Foreseeing from small pieces where a 2-RDM bound needs help: 6 electrons in 6 orbitals of [H₃C···H···CH₂CH=CH₂]⁻ with H1 1.31 Å from C2 and 1.32 Å from C6

The reacting complex [H₃C···H···CH₂CH=CH₂]⁻, with H1 1.31 Å from C2 and 1.32 Å from C6, in a straight line. Bond lengths in Å: C2–H4, C2–H5 1.08. We keep 6 electrons in 6 localized RHF/6-31G orbitals, and freeze the other 28. Filled in the mean field: 1 = σ(C2–H4), 2 = σ(C2–H5), 3 = σ(H1–C2). Empty: 4 = σ*(C2–H4), 5 = σ*(C2–H5), 6 = σ*(C2–H1–C6).

H = Σ h_pq E_pq + ½ Σ (pq|rs)(E_pq E_rs − δ_qr E_ps), where E_pq = a_p†a_q + b_p†b_q, and a and b annihilate up and down electrons. Our bounds are for this finite model, defined by these rounded integrals, with h_pq = h_qp, (pq|rs) = (qp|rs) = (rs|pq) and all others zero. Repulsion integrals under 15 were replaced by their mean field. All energies are in millihartree.
h11 = −2661, h22 = −2660, h33 = −2449, h44 = −1861, h55 = −1859, h66 = −1236, h12 = −153, h13 = −130, h14 = −339, h15 = −61, h16 = −34, h23 = −130, h24 = −61, h25 = −339, h26 = −34, h34 = −16, h35 = −16, h36 = −371, h45 = 29, h46 = 34, h56 = 34
(11|11) = 667, (11|22) = 391, (11|33) = 418, (11|44) = 624, (11|55) = 412, (11|66) = 329, (22|22) = 667, (22|33) = 418, (22|44) = 413, (22|55) = 624, (22|66) = 330, (33|33) = 606, (33|44) = 439, (33|55) = 439, (33|66) = 521, (44|44) = 630, (44|55) = 436, (44|66) = 345, (55|55) = 630, (55|66) = 345, (66|66) = 634
(12|12) = 16, (13|13) = 25, (14|14) = 154, (15|15) = 21, (23|23) = 25, (24|24) = 21, (25|25) = 154, (34|34) = 27, (35|35) = 26, (36|36) = 110, (45|45) = 23
(11|12) = 20, (11|13) = 15, (11|24) = 31, (11|25) = 90, (11|34) = 29, (11|35) = −21, (11|36) = 83, (11|56) = −17, (22|12) = 20, (22|14) = 90, (22|15) = 31, (22|23) = 15, (22|34) = −21, (22|35) = 29, (22|36) = 83, (22|46) = −18, (33|13) = 31, (33|14) = 97, (33|16) = 17, (33|23) = 31, (33|25) = 97, (33|26) = 17, (33|36) = 40, (33|45) = −24, (44|24) = 22, (44|25) = 102, (44|34) = 19, (44|36) = 92, (55|14) = 101, (55|15) = 22, (55|35) = 19, (55|36) = 92, (66|13) = 22, (66|14) = 69, (66|23) = 23, (66|25) = 69, (66|36) = −78, (66|45) = −17
(12|15) = 16, (12|24) = 16, (12|45) = 15, (13|34) = 20, (14|25) = 39, (14|36) = 34, (15|24) = 15, (15|45) = 19, (23|35) = 20, (24|45) = 19, (25|36) = 34, (34|46) = 15, (35|56) = 15

We want to raise a lower bound on the energy E of the lowest singlet. In a large molecule, trying every condition would be too slow. Can small pieces of it, as in the method of increments, tell us which to add? The variational 2-RDM (two-electron reduced density matrix) lower bound, or bootstrap, is a semidefinite program. Its unknowns are the one- and two-body moments (expectation values), and it minimizes ⟨H⟩ under conditions that the true state meets. The moments that it finds, the minimizer, need not be those of any state. They can be taken real, and averaged over spin rotations. We start with the sum rules ⟨N⟩ = 6, ⟨E_pq N⟩ = 6⟨E_pq⟩ and ⟨S²⟩ = 0, and with ⟨O†O⟩ ≥ 0 for every O that removes two electrons (the P condition), adds two (Q) or moves one (G). At each step we try several further conditions, and keep the cheapest that gains at least two thirds as much as the best.

For orbital 1, say, α1 = a1†a1, β1 = b1†b1, α1′ = 1 − α1, n1 = E11, m1 = 2 − n1, S1 is its spin, and z1, s1 and d1 project on zero, single and double occupation. A configuration lists the number of electrons in each orbital. The upper bound comes from a truncated configuration-interaction (CI) trial state, here CISD (up to two electrons moved from 222000), at −8864.177. Its main configurations, with their weights rounded down, are 222000 97.8%, 202020 0.74%, 022200 0.74%, 220002 0.32%, 112110 0.09%, 211011 0.07%. We build several such states with the help of full CI, which is affordable here, and pick one with a small error. Full CI also guides the search, by showing how much is left to gain. Numbers are computed in floating point unless they are called proved. Proved bounds are rounded outwards. Unproved energies and gains can be off by 1 in their last digit, as we round them so that they add up. Working uses the printed numbers, an expectation value given without working uses the unrounded moments, and a 0 may be a small number rounded.

We group each empty orbital with the filled one with which it has the largest exchange integral (pq|pq), which gives {1,4}, {2,5} and {3,6}. A piece is a few of these groups, with the other orbitals frozen at their mean-field occupations. P, Q and G are exact for two electrons or two holes, so the error starts with pairs of groups. We compare them with the lowest singlet of each such piece that has two to four empty orbitals.
piece | filled orbitals | largest integral that excites both | gap
{1,2,4,5} | σ(C2–H4) and σ(C2–H5) | (14|25) = 39 | 1.071
{1,3,4,6} | σ(C2–H4) and σ(H1–C2) | (14|36) = 34 | 0.410
{2,3,5,6} | σ(C2–H5) and σ(H1–C2) | (25|36) = 34 | 0.403
If these errors simply added, the whole bound's would be 1.884.

Step 1. P, Q and G give −8867.570, which leaves a gap of 3.393. We show a few of the moments, rounded, in units of 10⁻⁴. We mostly pick ones that differ a lot from the trial state's, or that a test below depends on.
moment | meaning | trial state | minimizer
d4 | σ*(C2–H4) doubly occupied | 78 | 94
z3 | σ(H1–C2) empty | 36 | 49
m2m3 | holes in σ(C2–H5) times holes in σ(H1–C2) | 9 | 92
m3n5 | holes in σ(H1–C2) times electrons in σ*(C2–H5) | 17 | 101
S2·S4 | spin correlation of σ(C2–H5) and σ*(C2–H4) | 2 | 8
S3·S6 | spin correlation of σ(H1–C2) and σ*(C2–H1–C6) | −13 | −12
E52² | a pair from σ(C2–H5) to σ*(C2–H5) | −1703 | −1849
Against the trial state, the minimizer changes the terms of H that move no electrons by +5.70. Among the others, it saves most on moving a pair from σ(C2–H5) to σ*(C2–H5) (−2.25), then a pair from σ(C2–H4) to σ*(C2–H4) (−2.24), then a pair from σ(H1–C2) to σ*(C2–H1–C6) (−1.11).
With K = n4 + n5 + n6 electrons excited, ⟨K(K − 1)⟩/⟨K⟩ would be 1 for double excitations alone. It is 1.00 in the trial state and 1.90 in the minimizer, whose excitations come in larger bunches.

To find the numbered tests, we scan thousands of simple inequalities at the minimizer, and pick a few that it breaks, favouring short ones with a large estimated gain.

(1) An odd number of electrons in σ*(C2–H1–C6) leaves a net spin. With Y = n6 − 1 and T = 2 S3 + S6, Y + 2Tz is odd, so its square is at least 1, and averaging over rotations gives 3Y² + 4T² ≥ 3.
⟨Y²⟩ = ⟨1 − n6 + 2 d6⟩ = 10000 − 104 + 2(39) = 9974
⟨T²⟩ = ⟨3 s3 + ¾ s6 + 4 S3·S6⟩ = 3(13) + ¾(25) + 4(−12) = 9.75
⟨3Y² + 4T² − 3⟩ = 3(9974) + 4(9.75) − 30000 = −39, which is impossible. The trial state gives 20.6.

(2) The spin of σ(C2–H5) can couple to σ*(C2–H4) only while that holds one electron, and S2·S4 is −¾ in a singlet and ¼ in a triplet. So S2·S4 ≤ ¼ s4.
⟨¼ s4 − S2·S4⟩ = ¼(10) − 8 = −5.5, which is impossible. The trial state gives 2.4.

Erdahl's T1 condition is ⟨O†O + OO†⟩ ≥ 0 for any sum O of products of three annihilators. The three-body terms cancel. T2 is like T1, but for products of a creator followed by two annihilators. Braces limit O to some orbitals. Doublet or quartet limits O to that spin. We can ask that a few orbitals have a positive reduced density matrix, with only the electron numbers and spins that the other orbitals can complete. Its higher moments are new unknowns, shared with any other condition on those orbitals.
A condition's cost is its number of Lagrange multipliers: one for an equation or inequality, and r(r + 1)/2 for each spin block with r rows, which makes 2034 for P, Q and G. Its gain is the rise in the bound when we add it and solve again. Its gain in its piece is defined in the same way, for the piece made of its own orbitals, with the conditions kept so far that lie there.
condition | cost | gain in its piece | gain
T1 on {1,3,4,6} | 220 | 0.394 | 0.443
T1 on {2,3,5,6} | 220 | 0.387 | 0.436
quartet T2 on {1,2,4,5} | 300 | 1.038 | 1.114
quartet T2 on {2,3,5,6} | 300 | 0.387 | 0.436
density matrix of {1,2,4,5} | 860 | 1.071 | 1.639
density matrix of {1,3,4,6} | 860 | 0.410 | 0.705
We keep quartet T2 on {1,2,4,5}, and the gap falls to 2.279.

Step 2.
moment | meaning | trial state | minimizer
m2m3 | holes in σ(C2–H5) times holes in σ(H1–C2) | 9 | 88
m3n4 | holes in σ(H1–C2) times electrons in σ*(C2–H4) | 17 | 94
m3n6 | holes in σ(H1–C2) times electrons in σ*(C2–H1–C6) | 148 | 189
n5n6 | electrons in σ*(C2–H5) times electrons in σ*(C2–H1–C6) | 8 | 89
E52² | a pair from σ(C2–H5) to σ*(C2–H5) | −1703 | −1800
⟨K(K − 1)⟩/⟨K⟩ is 1.86, against 1.00 in the trial state.

The negative eigenvalues of the whole T1 matrix, over spin orbitals, add up to −662 in those units, with most weight on products of the orbitals 345 (6%), 356 (6%), 236 (6%) and 145 (6%). Those of T2 add up to −2990, led by 4†36 (2%), 5†36 (2%), 1†36 (2%) and 5†26 (2%).

(3) This tests the amplitude for moving a pair from σ(C2–H4) to σ*(C2–H4) with the T1 operators u = a3a6b6, v = a3a4b4 and w = a1b1a3, writing (u,v) for ⟨u†v + vu†⟩.
(u,u) = ⟨α3α6β6 + α3′α6′β6′⟩ = ⟨½ m3 + d6 − ½ m3n6⟩ = ½(110) + 39 − ½(189) = −0.5, which is already impossible
(v,v) = ⟨α3α4β4 + α3′α4′β4′⟩ = ⟨½ m3 + d4 − ½ m3n4⟩ = ½(110) + 88 − ½(94) = 96
(w,w) = ⟨α1β1α3 + α1′β1′α3′⟩ = ⟨1 − m1 − ½ m3 + z1 + ½ m1m3⟩ = 10000 − 190 − ½(110) + 85 + ½(85) = 9882.5
(u,v) = ⟨a6†b6†b4a4⟩ = ⟨½ E64²⟩ = ½(17) = 8.5
(u,w) = ⟨a6†b6†b1a1⟩ = ⟨½ E61²⟩ = ½(99) = 49.5
(v,w) = ⟨a4†b4†b1a1⟩ = ⟨½ E41²⟩ = ½(−1800) = −900
For O = 19u − 11v − w, (O,O) = 361(−0.5) + 121(96) + 9882.5 − 418(8.5) − 38(49.5) + 22(−900) = −3916, which is impossible. The trial state gives 3350.

T2′ extends T2 by letting each of its two squares add its own single annihilators, on any of the same orbitals, to O.
condition | cost | gain in its piece | gain
T1 on {2,3,5,6} | 220 | 0.387 | 0.275
quartet T2 on {1,3,4,6} | 300 | 0.394 | 0.250
quartet T2 on {2,3,5,6} | 300 | 0.387 | 0.245
density matrix of {1,2,4,5} | 860 | 0.033 | 0.525
T2′ on {1,3,4,6} | 2928 | 0.410 | 0.340
We keep the density matrix of {1,2,4,5}, and the gap falls to 1.754.

Step 3.
moment | meaning | trial state | minimizer
m2m3 | holes in σ(C2–H5) times holes in σ(H1–C2) | 9 | 80
m3n5 | holes in σ(H1–C2) times electrons in σ*(C2–H5) | 17 | 88
m3n6 | holes in σ(H1–C2) times electrons in σ*(C2–H1–C6) | 148 | 180
n5n6 | electrons in σ*(C2–H5) times electrons in σ*(C2–H1–C6) | 8 | 80
E52² | a pair from σ(C2–H5) to σ*(C2–H5) | −1703 | −1783
⟨K(K − 1)⟩/⟨K⟩ is 1.62, against 1.00 in the trial state.

(4) This tests the amplitude for moving a pair from σ(C2–H5) to σ*(C2–H5) with the T1 operators u = a3a6b6, v = a3a5b5 and w = a2b2a3.
(u,u) = ⟨α3α6β6 + α3′α6′β6′⟩ = ⟨½ m3 + d6 − ½ m3n6⟩ = ½(106) + 38 − ½(180) = 1
(v,v) = ⟨α3α5β5 + α3′α5′β5′⟩ = ⟨½ m3 + d5 − ½ m3n5⟩ = ½(106) + 86 − ½(88) = 95
(w,w) = ⟨α2β2α3 + α2′β2′α3′⟩ = ⟨1 − m2 − ½ m3 + z2 + ½ m2m3⟩ = 10000 − 187 − ½(106) + 83 + ½(80) = 9883
(u,v) = ⟨a6†b6†b5a5⟩ = ⟨½ E65²⟩ = ½(14) = 7
(u,w) = ⟨a6†b6†b2a2⟩ = ⟨½ E62²⟩ = ½(90) = 45
(v,w) = ⟨a5†b5†b2a2⟩ = ⟨½ E52²⟩ = ½(−1783) = −891.5
For O = 19u − 10v − w, (O,O) = 361(1) + 100(95) + 9883 − 380(7) − 38(45) + 20(−891.5) = −2456, which is impossible. The trial state gives 3064.

condition | cost | gain in its piece | gain
T1 on {1,2,4,5} | 220 | 0.000 | 0.000
T1 on {1,3,4,6} | 220 | 0.394 | 0.176
T1 on {2,3,5,6} | 220 | 0.387 | 0.176
density matrix of {1,3,4,6} | 860 | 0.410 | 0.387
T2′ on {1,3,4,6} | 2928 | 0.410 | 0.251
T2′ on {2,3,5,6} | 2928 | 0.403 | 0.247
We keep the density matrix of {1,3,4,6}, and the gap falls to 1.367.

Step 4. The unit is now 10⁻⁵.
moment | meaning | trial state | minimizer
m2m3 | holes in σ(C2–H5) times holes in σ(H1–C2) | 87 | 891
m2n5 | holes in σ(C2–H5) times electrons in σ*(C2–H5) | 3173 | 3507
n5n6 | electrons in σ*(C2–H5) times electrons in σ*(C2–H1–C6) | 79 | 878
E32² | a pair from σ(C2–H5) to σ(H1–C2) | 252 | 317
E52² | a pair from σ(C2–H5) to σ*(C2–H5) | −17028 | −17814
Against the trial state, the minimizer changes the terms of H that move no electrons by +3.64. Among the others, it saves most on moving a pair from σ(C2–H5) to σ*(C2–H5) (−1.21), then a pair from σ(C2–H4) to σ*(C2–H4) (−1.10), then a pair from σ(H1–C2) to σ*(C2–H1–C6) (−0.81).
⟨K(K − 1)⟩/⟨K⟩ is 1.39, against 1.00 in the trial state.

The negative eigenvalues of T1 add up to −2169, led by 235 (10%), 236 (9%), 356 (7%) and 355 (7%). Those of T2 add up to −10046, led by 5†26 (6%), 2†35 (5%), 5†25 (5%) and 2†36 (4%).

(5) This tests the amplitude for moving a pair from σ(C2–H5) to σ(H1–C2) with the T1 operators u = a2b2a5, v = a3b3a5 and w = a1b1a5.
(u,u) = ⟨α2β2α5 + α2′β2′α5′⟩ = ⟨½ n5 + z2 − ½ m2n5⟩ = ½(1914) + 822 − ½(3507) = 25.5
(v,v) = ⟨α3β3α5 + α3′β3′α5′⟩ = ⟨½ n5 + z3 − ½ m3n5⟩ = ½(1914) + 425 − ½(986) = 889
(w,w) = ⟨α1β1α5 + α1′β1′α5′⟩ = ⟨½ n5 + z1 − ½ m1n5⟩ = ½(1914) + 807 − ½(232) = 1648
(u,v) = ⟨a3†b3†b2a2⟩ = ⟨½ E32²⟩ = ½(317) = 158.5
(u,w) = ⟨a2†b2†b1a1⟩ = ⟨½ E21²⟩ = ½(293) = 146.5
(v,w) = ⟨a3†b3†b1a1⟩ = ⟨½ E31²⟩ = ½(253) = 126.5
For O = 14u − 2v − w, (O,O) = 196(25.5) + 4(889) + 1648 − 56(158.5) − 28(146.5) + 4(126.5) = −2270, which is impossible. The trial state gives 2070.

condition | cost | gain in its piece | gain
T1 on {1,3,4,6} | 220 | 0.000 | 0.000
quartet T2 on {1,3,4,6} | 300 | 0.000 | 0.000
quartet T2 on {2,3,5,6} | 300 | 0.387 | 0.193
density matrix of {2,3,5,6} | 860 | 0.403 | 0.379
T2′ on {1,2,4,5} | 2928 | 0.000 | 0.000
T2′ on {1,3,4,6} | 2928 | 0.000 | 0.000
The last addition has cut the gain of T1 on {1,3,4,6} from 0.176 to 0.000. We keep the density matrix of {2,3,5,6}, and the gap falls to 0.988.

At three of the four steps, a condition with the largest gain in its piece also gained most in the whole. But at one of those steps it shared that largest gain with one that did worse in the whole. These four additions cost 2880. Leaving out each addition in turn would lose 0.000, 0.265, 0.376 and 0.379. So quartet T2 on {1,2,4,5} could now be dropped. For comparison, P, Q and G would leave 1.129 with all of T1 at a cost of 2695, or 0.693 with all of T2′ at a cost of 30201.

For the conditions that we kept, the Lagrange multipliers write H as a constant plus terms with nonnegative expectation values (a sum-of-squares certificate, too long to print). Rounding them and the trial state, checking in exact arithmetic and rounding the result outwards proves −8865.165 ≤ E ≤ −8864.176.
Evaluating the certificate in the trial state shows where the remaining gap is, rounded so as to add up: 0.075 in P, 0.091 in Q, 0.574 in G, 0.099 in the density matrix of {1,2,4,5}, 0.074 in the density matrix of {1,3,4,6} and 0.075 in the density matrix of {2,3,5,6}. The other condition has under 0.001. Full CI gives −8864.846, so 0.669 of the gap is the trial state's own error.